A spin-1 Coulomb problem with Rashba coupling, in a Zeeman field

In effective atomic units, H = ½p² + 0.25(S_xp_y − S_yp_x) − 2S_z − 1/r, with spin-1 matrices S. Enclose E, the lowest level with J_z = L_z + S_z = 1, in the 2D continuum.

Bounds are rounded outwards (lower ones down, upper ones up), and each ε up to which W ≥ 0 is proved is rounded down. Gaps and percentages come from the printed numbers.

Without the attraction, H₀ has the lowest band ½p² − √((0.25p_y)² + (0.25p_x)² + 2²). At its minimum the spin lies along the field, and the energy is E₀ = −2.

Absorbing the coupling into a matrix gauge field costs at most (0.0625 + 0.0625)/2, so the diamagnetic inequality gives E ≥ −2 − 0.0625 − 2 = −4.0625. Giving 0.48p² to the attraction puts its lowest level in this sector, n = 1/2, at −2/0.96. Then the band of H₀ − 0.48p² starts at −2. Together, E ≥ −4.084. From above, the trial function e^(−λr) with n, m, spin = 1/2, 0, +1 has ⟨H⟩ = 0.5λ² − 2λ − 2, and λ = 2 gives E ≤ −4.

To prove E ≥ ε, show that H − ε has no negative eigenvalue. For a share t of the kinetic energy, write H − ε = [t(p² + λ²)/2 − 1/r] + W. The bracket is diagonal in the Sturmians, which are Coulomb functions with the common exponent λ and ⟨1/r⟩ = 1. Its entries are tλn − 1, with n = radial nodes + |m| + ½, so only the first few are negative. If W ≥ 0, then W ≥ WP(PWP)⁻¹PW for any projector P (Aronszajn), and with P on a few Sturmians that leaves a finite matrix. For one function φ, with w = ⟨s, Wφ⟩ on each Sturmian s, the determinant changes sign, so that one negative eigenvalue is lifted, if ⟨φ, Wφ⟩ + Σw²/(tλn − 1) < 0. Sturmians left out of a table have w = 0.

Take t = 0.975, λ = 2 and ε = −4.027. Then the band of H₀ − 0.4875p² starts at −0.25²/0.05 − 0.025·2²/0.125 = −2.05. That is at least ε + tλ²/2 = −2.077, so W ≥ 0. For the single Sturmian φ with n, m, spin = 1/2, 0, +1,
  Wφ = [0.025/r + 2.027 + 0.25(S_xp_y − S_yp_x) − 2S_z]φ.
The table has each operator's element between s and φ at λ = 1. By scaling, w is their sum with the weights 2.027/2 = 1.0135, 0.25 and −2/2 = −1, plus 0.025 for s = φ.
s (n, m, spin) | overlap | S_xp_y − S_yp_x | S_z | w | tλn − 1 | w²/(tλn − 1)
1/2, 0, +1 | 1/2 | 0 | 1/2 | 0.03175 | −0.025 | −0.04032
3/2, 0, +1 | −1/2 | 0 | −1/2 | −0.006750 | 1.925 | 2.4e-5
3/2, 1, 0 | 0 | 1/2 | 0 | 0.1250 | 1.925 | 0.008117
The last column and ⟨φ, Wφ⟩ = 0.03175 add up to −4.3e-4 < 0. That lifts the bracket's only negative entry, so E ≥ −4.027.

Now P takes all Sturmians with n ≤ N. The upper bound is Rayleigh–Ritz's in the same shells, with its own λ, and both are checked in interval arithmetic.
N | functions | λ | t | lower | upper | gap/binding | seconds, given λ
1/2 | 1 | 2 | 0.975 | −4.0259 | −4.000 | 0.013 | 0.01
3/2 | 3 | 2.3 | 0.76 | −4.01870 | −4.01837 | 1.6e-4 | 0.008
5/2 | 6 | 2.4 | 0.7 | −4.0185743 | −4.0185666 | 3.8e-6 | 0.009
9/2 | 12 | 2.4 | 0.7 | −4.0185715366 | −4.0185715330 | 1.8e-9 | 0.009
The binding energy obeys 2.0185715330 ≤ E₀ − E ≤ 2.0185715366, and relative gaps use its lower end. The earlier lower bounds fall short of the best upper one by 2.2% (diamagnetic inequality), 3.2% (shared kinetic energy) and 0.42% (one-function projection).

Perturbation theory from −2 adds −2 at first order, and −0.03125 (|m| = 1) at second order. Its total, −4.0313, is below the best lower bound by 0.63% of the binding energy.

At N = 3/2 and λ = 2.3, a small t leaves more Sturmians with tλn < 1, and a large t makes W ≥ 0 fail sooner:
t | 1/(tλ) | W ≥ 0 is proved up to ε = | lower
0.08 | 5.43 | −2.212 | none found
0.2 | 2.17 | −2.529 | −4.0272
0.4 | 1.09 | −3.058 | −4.01934
0.76 | 0.572 | −4.011 | −4.01870
0.88 | 0.494 | −4.328 | −4.328

The best Ritz function's moments (uncertified), with the first trial's in brackets, are ⟨1/r⟩ ≈ 4.01 (4.00), ⟨r⟩ ≈ 0.497 (0.500), ⟨S_xp_y − S_yp_x⟩ ≈ −0.149 (0) and ⟨S_z⟩ ≈ 0.996 (1.00). The weights of abs(m) = 0 and 1 are 0.9964 and 0.0036.

Varying the Zeeman field:
Zeeman field | E₀ | binding at least | at most
0 | −0.03125 | 2.0001 | 2.0002
1 | −1 | 2.0231 | 2.0232
2 | −2 | 2.0185 | 2.0186
4 | −4 | 2.0135 | 2.0136
8 | −8 | 2.0089 | 2.0090
So the binding energy isn't monotonic in it.

The sector's lowest level of H + gS_z is concave in g, and its slope is the mean ⟨S_z⟩. So the chords between lower bounds at ±g and E ≤ −4.0185715330 enclose that mean.
g | lower at g | lower at −g | mean ≥ | ≤
0.6 | −3.4210394491 | −4.6166645585 | 0.99588 | 0.99683
0.06 | −3.9587892732 | −4.0783593038 | 0.996370 | 0.996463
0.006 | −4.0125930589 | −4.0245500693 | 0.996412 | 0.996423